How much frustration a ferromagnet on an eight-coordinated trigonal net survives, J = (−1, J₂)

Spins 1/2 sit on an infinite eight-coordinated trigonal net. Its 3D cell has three sites (A1 to A3), and A2(0,−1,1) is A2 shifted by (0,−1,1) cells. Each cell's twelve bonds form two symmetry classes:
class 1, J₁ = −1: A1–A2, A1–A2(0,−1,1), A1–A3, A1–A3(−1,−1,0), A2–A3(−1,0,0), A2–A3(0,0,−1) (making a connected net)
class 2, J₂ > 0: A1–A1(1,0,0), A1–A1(0,0,1), A2–A2(1,0,0), A2–A2(0,1,0), A3–A3(0,1,0), A3–A3(0,0,1) (making sheets)
H = Σ J Sᵢ·Sⱼ counts each bond once, with ħ = 1. Bound J₂*, the largest J₂ at which the fully polarized state is a ground state.

Bounds are rounded outwards (lower ones down, upper ones up). Gaps and percentages come from the printed bounds.

Let p₁, p₂ average the singlet projector Π = 1/4 − S·S by class. A cell's energy exceeds the polarized state's by 6p₁ − 6J₂p₂. Three spins obey aΠ₁₂ + bΠ₂₃ ≥ Π₁₃/(1/a + 1/b) for a, b > 0, like conductances in series. The path A1–A3–A2(1,0,0)–A1(1,0,0) spans a class-2 bond. Sharing each ferromagnetic coupling among that path's symmetry copies gives 1/3 to each of its three class-1 bonds. So J₂* ≥ 1/(3 × 3) = 1/9.

To test a magnon, tilt the spins by small angles proportional to u = 1, 0, 1 on A1, A2, A3, changing sign with each step along the first, second or third axis. A bond's Π is then proportional to (Δu)², and by class Σ(Δu)² is 4 × 1² = 4 and 4 × 2² = 16. So J₂* ≤ 4/16 = 1/4 = 0.25.

Each of these optimized states lies below the polarized one for J₂ over its entry, by interval arithmetic.
state | J₂* ≤
six unentangled spins, repeated by (1,1,0) (1,0,−1) (0,1,−1), with p₂ = 0.50 | 0.251
two 12-site clusters, repeated by (2,0,0) (0,2,0) (0,0,2), with p₂ = 0.52 | 0.239
two 12-site clusters joined by six 4-site gates, repeated by (2,0,0) (0,2,0) (0,0,2), with p₂ = 0.53 | 0.232
A search for compact bound states of two, three or four magnons found none that beats one magnon.

Spread the coefficients of 6p₁ − 6J₂p₂ over a cluster to make an operator W, perhaps with added terms whose weights cancel over equivalent places. If W ≥ 0, then summing its symmetry copies shows that no state lies below the polarized one, so J₂* ≥ J₂. Here are six of 50 clusters tried with tuned weights, each the best trade-off of bound and simplicity in its size range, except IV, picked as a weaker contrast:
I, a square with two of its 22 neighbours: A1, A2, A2(0,−1,0), A1(0,0,−1), A3(0,0,−1), A3(−1,−1,0)
II, a square with four of its 22 neighbours: A1, A2, A2(1,0,0), A3, A3(0,0,−1), A1(1,0,0), A1(0,0,−1), A1(1,1,−1)
III, a square with seven of its 23 neighbours: A1, A2, A2(1,0,0), A1(1,0,0), A3, A3(0,−1,0), A3(0,0,−1), A1(0,0,−1), A2(1,−1,0), A2(0,−1,1), A1(1,1,−1)
IV, a class-2 square with eight of its 24 neighbours: A1, A1(1,0,0), A1(1,0,1), A1(0,0,1), A3, A2(1,0,1), A2(0,−1,1), A3(0,−1,1), A2(0,0,1), A3(0,−1,0), A3(0,0,1), A2(1,−1,1)
V, a square with nine of its 23 neighbours: A1, A2, A2(1,0,0), A1(1,0,0), A3, A3(0,−1,0), A3(0,0,−1), A1(0,0,−1), A2(1,−1,0), A2(0,−1,1), A1(1,1,−1), A1(0,1,−1), A2(1,−1,1)
VI, a square with ten of its 22 neighbours: A1, A2, A2(1,0,0), A3, A3(0,0,−1), A1(1,0,0), A3(0,−1,0), A1(0,0,−1), A2(0,−1,0), A2(1,−1,0), A1(1,1,−1), A1(1,1,0), A1(0,1,−1), A2(0,−1,1)
The table has the best J₂ at which a search by Newton's method certified each, to 0.001, with the number of free weights in brackets.
cluster | sites | equal weights | tuned weights | added pair terms | added four-site terms | gap relative to 0.232 | seconds
I | 6 | 0.133 | 0.133 (1) | none free | none free | 43% | 0.2
II | 8 | 0.136 | 0.152 (4) | 0.153 (7) | 0.153 (21) | 34% | 0.8
III | 11 | 0.148 | 0.163 (7) | 0.168 (17) | not run | 28% | 3
IV | 12 | 0.115 | none free | 0.170 (1) | not run | 27% | 0.7
V | 13 | 0.138 | 0.165 (9) | 0.169 (23) | not run | 27% | 18
VI | 14 | 0.075 | 0.166 (23) | 0.177 (72) | not run | 24% | 62

At J₂ = 0.16, number the sites of III from 1 to 11 and share out these weights evenly:
Π, class 1, total 6: 1.16 over 1–2, 3–4; 1.92 over 1–5, 3–5; 0.92 over 1–10, 3–11; 0.92 over 2–7, 4–6; 0.3 over 6–9, 7–8; 0.78 over 6–10, 7–11
Π, class 2, total −0.96: −0.42 over 1–4, 2–3; −0.13 over 1–8, 3–9; −0.41 over 5–6, 5–7
Interval Cholesky factorization proves W ≥ 0.0074 outside the polarized multiplet, where it vanishes, so J₂* ≥ 0.16. The table's 0.163 comes from a separate certificate at that J₂, with the weights tuned to seven decimals.

The best lower bound is the table's entry for VI with added pair terms, whose certificate isn't printed. So 0.177 ≤ J₂* ≤ 0.232. Cluster VI closes 55% of the distance from 1/9 to 0.232. The softest single magnon found would put the threshold at 0.250, which the state of two 12-site clusters joined by six 4-site gates proves too high by at least 0.018.